Cutting a C₁₄H₁₄ anion with one hexagon into fragments: lower bounds in the Hubbard model

The neutral parent is C₁₄H₁₄, with the SMILES [CH2]C(=C)C1=CC([CH2])=CC(=C)C1=CC=C. Its 14 carbons, numbered in that order, have one π orbital each, and the 14 bonds are 1–2–3, 4–5–6–7, 8–9–10, 11–12–13–14, 2–4, 4–11, 6–8 and 9–11. The Hamiltonian is H = −t Σ hᵢⱼ + U Σ nᵢ↑nᵢ↓, where hᵢⱼ = Σσ (c†ᵢσ cⱼσ + h.c.) hops along a bond. Here t = 1 and U = 4, so energies are in units of t.

We bound E₀, the lowest energy of this finite lattice model with 15 π electrons, using interacting pieces of at most six atoms.

Bounds are rounded outwards (lower ones down, upper ones up). Gaps and percentages come from the printed numbers.

From above, the best determinant found gives −3.321 and a matrix-product state of bond dimension 200 gives E₀ ≤ −4.854, with a hopping energy of −13.2. For a lower bound, put xᵢ = nᵢ − 1 and qᵢ = xᵢ²/2. Since Σxᵢ = 1, the on-site terms equal 4Σqᵢ + 2, and any multiple μ(Σxᵢ − 1) can be subtracted. If H is cut into pieces, E₀ is at least the sum of their lowest eigenvalues, each taken over all electron numbers N and spins S (Anderson's bound).

Start with the bonds. Each term is shared equally among those of the 14 pieces that contain it. Here μ = 1.8, which leaves a constant of 3.8. Like pieces share a row.

piece | how many | N, S | energy ≥
−h₁₂ + 4q₁ + (4/3)q₂ − 1.8x₁ − 0.6x₂ | 4 | 2, 0 | −1.160
−h₂₄ + (4/3)(q₂ + q₄) − 0.6(x₂ + x₄) | 3 | 2, 0 | −1.442
−h₄₅ + (4/3)q₄ + 2q₅ − 0.6x₄ − 0.9x₅ | 5 | 2, 0 | −1.343
−h₁₂,₁₃ + 2(q₁₂ + q₁₃) − 0.9(x₁₂ + x₁₃) | 1 | 2, 0 | −1.237
−h₁₃,₁₄ + 2q₁₃ + 4q₁₄ − 0.9x₁₃ − 1.8x₁₄ | 1 | 2, 0 | −1.042

So E₀ ≥ 3.8 − 4×1.160 − 3×1.442 − 5×1.343 − 1.237 − 1.042 = −14.160. The pieces' ground states disagree: ⟨q₂⟩ is 0.135 in {1, 2} but 0.171 in {2, 4} (the symmetry-averaged trial state has 0.128). Moving a little of a term to the piece where it contributes the higher energy raises the sum.

The next table tunes the shares, then adds a free-electron piece that spans the whole graph (its minimum is −Σ|one-electron levels|), and then lets overlapping pieces trade terms Sᵢ·Sⱼ, xᵢxⱼ and longer hops that cancel in the sum. Each entry has its own tuned μ. A piece that lies inside a larger one is dropped. A linking piece is a bond that those rings miss, with its neighbours if that makes at most six.

pieces | how many | atoms in each | equal | tuned | free piece | trades | gap/hopping energy | seconds
bonds | 14 | 2 | −14.04 | −13.83 | −9.80 | −9.80 | 37% | 1.2
stars (an atom and its neighbours) | 9 | 3–4 | −7.19 | −6.15 | −6.15 | −6.12 | 9.6% | 2.1
connected triples | 19 | 3 | −8.64 | −8.03 | −7.68 | −7.51 | 20% | 3.5
hexagons with linking pieces | 6 | 4–6 | −6.68 | −5.83 | −5.83 | −5.65 | 6.0% | 11
connected sets of four | 28 | 4 | −8.79 | −6.03 | −6.03 | −5.92 | 8.1% | 17
bonds with all their neighbours | 9 | 4–6 | −7.14 | −5.65 | −5.65 | −5.52 | 5.0% | 23

For the bonds with all their neighbours, the three steps remove 65%, 0% and 6% of the equal shares' gap.

Here is a whole certificate on the bonds with all their neighbours, with the shares from the column “tuned” rounded. Here μ = 1.1, which leaves a constant of 3.1. Three pieces are left with no terms. A piece's slack is its mean in the trial state less its bound.

piece | copies | N, S | energy ≥ | slack
−(h₁₂ + h₂₃ + h₂₄) − 0.7h₄₅ − 0.5h₄,₁₁ + 4(q₁ + q₂ + q₃) + 3.25q₄ + 1.35q₅ + 0.45q₁₁ − 1.1(x₁ + x₂ + x₃) − 0.8x₄ − 0.4x₅ − 0.1x₁₁ | 1 | 7, 1/2 | −2.514 | 0.200
−0.3h₄₅ − 0.75h₅₆ − 0.65h₆₇ − 0.6h₆₈ + 0.35q₄ + 2.25q₅ + 2.7(q₆ + q₇) + q₈ − 0.2x₄ − 0.6x₅ − 0.75(x₆ + x₇) − 0.3x₈ | 1 | 6, 1 | −1.460 | 0.159
−0.5h₄,₁₁ − 0.8h₈₉ − 0.95(h₉,₁₀ + h₉,₁₁) − 0.6h₁₁,₁₂ + 0.4q₄ + 1.45q₈ + 3.7q₉ + 3.8q₁₀ + 2.95q₁₁ + q₁₂ − 0.1x₄ − 0.5x₈ − x₉ − 1.05x₁₀ − 0.7x₁₁ − 0.25x₁₂ | 1 | 7, 1/2 | −2.418 | 0.287
−0.25h₅₆ − 0.35h₆₇ − 0.4h₆₈ − 0.15h₈₉ + 0.4q₅ + 1.3(q₆ + q₇) + 1.35q₈ + 0.1q₉ − 0.1x₅ − 0.35(x₆ + x₇) − 0.25x₈ − 0.05x₉ | 1 | 5, 1/2 | −0.718 | 0.086
−0.05(h₈₉ + h₉,₁₀ + h₉,₁₁) + 0.2(q₈ + q₉ + q₁₀) − 0.05(x₈ + x₉ + x₁₀) | 1 | 4, 1 | −0.104 | 0.026
−0.4h₁₁,₁₂ − (h₁₂,₁₃ + h₁₃,₁₄) + 0.6q₁₁ + 3q₁₂ + 4(q₁₃ + q₁₄) − 0.3x₁₁ − 0.85x₁₂ − 1.1(x₁₃ + x₁₄) | 1 | 5, 1/2 | −1.591 | 0.093

So E₀ ≥ 3.1 − 2.514 − 1.460 − 2.418 − 0.718 − 0.104 − 1.591 = −5.705. The slacks add up to 0.851, which is this certificate's gap, and 34% of that lies in the piece on {4, 8, 9, 10, 11, 12}. The best entry in the table of all the cuts gives −5.52 ≤ E₀ ≤ −4.854.